Classical Heisenberg spins on the NbO net, with J₁, J₂ and J₄

The infinite NbO net consists of the integer points (x, y, z) with one or two odd coordinates, with metric R² = x² + y² + z². Each site has a classical unit vector S in three dimensions, and H = Σ J Sᵢ·Sⱼ, counting each pair once, with couplings labelled by symmetry class.

class | R² | example | pairs per site
1 | 1 | (1,0,0) to (1,1,0) | 2
2 | 2 | (1,0,0) to (0,1,0) | 4
4 | 4 | (0,1,0) to (2,1,0), a site at its midpoint | 2

Bound the ground-state energy per site, E₀, for (J₁, J₂, J₄) = (−8, 4, 3), (3, 1, 1), (12, −1, 2) and (−6, 1, 1).

Decimal bounds are rounded outwards (lower ones down, upper ones up). The field that saturates the spins is rounded up, and gaps come from the printed bounds.

The Luttinger–Tisza method relaxes |S| = 1 on every site to ⟨|S|²⟩ = 1 on average. The energy is then a quadratic form in Fourier modes, so E₀ ≥ min λ(k), where λ is the lowest eigenvalue of Λ = ½ Σ J e^(ik·r), summed over the separations r from one sublattice to another. Here k·r = ux + vy + wz, and the sublattices are those of (0,0,1), (0,1,0) and (1,0,0). The nonzero upper entries are
Λ₁₁ = J₄(cos 2u + cos 2v)
Λ₁₂ = J₁ cos u + 2J₂ cos v cos w
Λ₁₃ = J₁ cos v + 2J₂ cos u cos w
Λ₂₂ = J₄(cos 2u + cos 2w)
Λ₂₃ = J₁ cos w + 2J₂ cos u cos v
Λ₃₃ = J₄(cos 2v + cos 2w)

Symmetric points of the zone, with some exact eigenvalues, are:
k₁ = (0°, 0°, 0°): 2J₄ − J₁ − 2J₂ (×2), 2J₁ + 4J₂ + 2J₄
k₂ = (180°, 0°, 0°): J₁ − 2J₂ + 2J₄ (×2), 4J₂ + 2J₄ − 2J₁
k₃ = (90°, 90°, 0°): −2J₄, −J₁, J₁
k₄ = (90°, 90°, 90°): −2J₄ (×3)

For (−8, 4, 3), in terms of each class's mean C = ⟨Sᵢ·Sⱼ⟩, the energy per site is E = −16C₁ + 16C₂ + 6C₄ ≥ −38. A squared sum of the spins a, b, c, … of a cluster is never negative, and averaging it over the cluster's symmetry images constrains these means. Brackets give the classes of its pairs. Elaborate squares can do better than simple ones, but are listed only where they match the best bound from λ.
On the centred square a (1,0,0), b (0,1,0), c (1,1,0), d (2,1,0), e (1,2,0) [ac, bc, cd, ce in class 1; ab, ad, be, de in 2; ae, bd in 4], ⟨|a + b − 2c + d + e|²⟩ = 8 − 16C₁ + 8C₂ + 4C₄, so L₁ = 2 − 4C₁ + 2C₂ + C₄ ≥ 0.
On the equilateral triangle a (1,0,0), b (0,1,0), c (0,0,1) [all pairs in class 2], ⟨|a + b + c|²⟩ = 3 + 6C₂, so L₂ = 1 + 2C₂ ≥ 0.
On the sites of L₁, L₃ = ⟨|a + b − c + d + e|²⟩ = 5 − 8C₁ + 8C₂ + 4C₄ ≥ 0. So E + 11 = 2L₁ + 2L₂ + L₃ ≥ 0.
In floating point, λ = 6, −10, −8, −6 at the symmetric points. The least found is −32/3, at k = (131.8°, 0°, 0°). A grid of N steps along each reciprocal period misses at most B(2π/N)²/8, where B sums bounds on Λ's second derivatives in those phases. With B = 42, the grids N = 8, 64, 8192 (refined only where needed, in interval arithmetic) have the least λ = −10.6569, −10.6641, −10.66667, and so prove E₀ ≥ −13.9, −10.715, −10.6667, in 2 s. The eigenvector there would need |S|² = (3/2, 3/2, 0) on the sublattices.
Coplanar spins at azimuth k·r + φ on the site at r (one φ for each sublattice), with k = (180°, 0°, 0°), φ = (0°, 120°, 60°), all at polar angle 90° (as whenever none is given), have C = (1/2, −1/2, 1) and E = −10. So −10.6667 ≤ E₀ ≤ −10. Relative to the size of the upper bound, the gaps were 280% (bonds), 10% (squares) and 6.7% (Luttinger–Tisza). The lower bound used only ⟨|S|²⟩ = 1, so it holds for every mode. The uniform mode has eigenvalue 6, so at magnetization M, E ≥ −10.6667 + 16.6667M², and a field h ≥ 33.34, which adds −hM, saturates the spins.

For (3, 1, 1), E = 6C₁ + 4C₂ + 2C₄ ≥ −12.
On the sites of L₁, ⟨|a + b + 2c + d + e|²⟩ = 8 + 16C₁ + 8C₂ + 4C₄, so L₄ = 2 + 4C₁ + 2C₂ + C₄ ≥ 0.
On the sites of L₁, L₅ = ⟨|a + b + c + d + e|²⟩ = 5 + 8C₁ + 8C₂ + 4C₄ ≥ 0. So E + 13/4 = L₄ + (1/4)L₅ ≥ 0.
Here λ = −3, 0, −3, −2 at the symmetric points. The least found is −25/8, at k = (90.6°, 75.5°, 45.3°). With B = 27/2, the grids N = 8, 64 have the least λ = −3.1213, −25/8, and so prove E₀ ≥ −4.2, −3.142, in 2 s.
Coplanar spins with k = (112°, 68°, 68°), φ = (0°, 0°, 180°) have C = (−0.3746066, 0.1403301, −0.7193398) and E ≤ −3.1249. So −3.142 ≤ E₀ ≤ −3.1249. The gaps were 284% (bonds), 4.0% (squares) and 0.55% (Luttinger–Tisza, all from the grid and rounding).

For (12, −1, 2), E = 24C₁ − 4C₂ + 4C₄ ≥ −32.
On (0,1,0), (1,1,0), (2,1,0) [ab, bc in 1; ac in 4], ⟨|a + 2b + c|²⟩ = 6 + 8C₁ + 2C₄, so L₆ = 3 + 4C₁ + C₄ ≥ 0. So E + 24 = 4L₆ + 8(1 + C₁) + 4(1 − C₂) ≥ 0.
Here λ = −6, −24, −12, −4 at the symmetric points. The least found is −24, at k₂.
Collinear spins with k = (180°, 0°, 0°), φ = (0°, 0°, 180°) have C = (−1, 1, 1) and E = −24. So E₀ = −24. The gaps were 33% (bonds) and 0 (squares).

For (−6, 1, 1), E = −12C₁ + 4C₂ + 2C₄ ≥ −18.
On the sites of L₁, L₇ = ⟨|a + b − 3c + d + e|²⟩ = 13 − 24C₁ + 8C₂ + 4C₄ ≥ 0. So E + 13/2 = (1/2)L₇ ≥ 0.
Here λ = −6, −6, −6, −2 at the symmetric points. The least found is −13/2, at k = (60°, 30°, 30°).
Coplanar spins with k = (41.4°, 41.4°, 41.4°), φ = (0°, 0°, 0°) have C = (0.75011, 0.56267, 0.12533) and E ≤ −6.4999. So −13/2 ≤ E₀ ≤ −6.4999. The gaps were 177% (bonds) and 0.0015% (squares, at the level of rounding).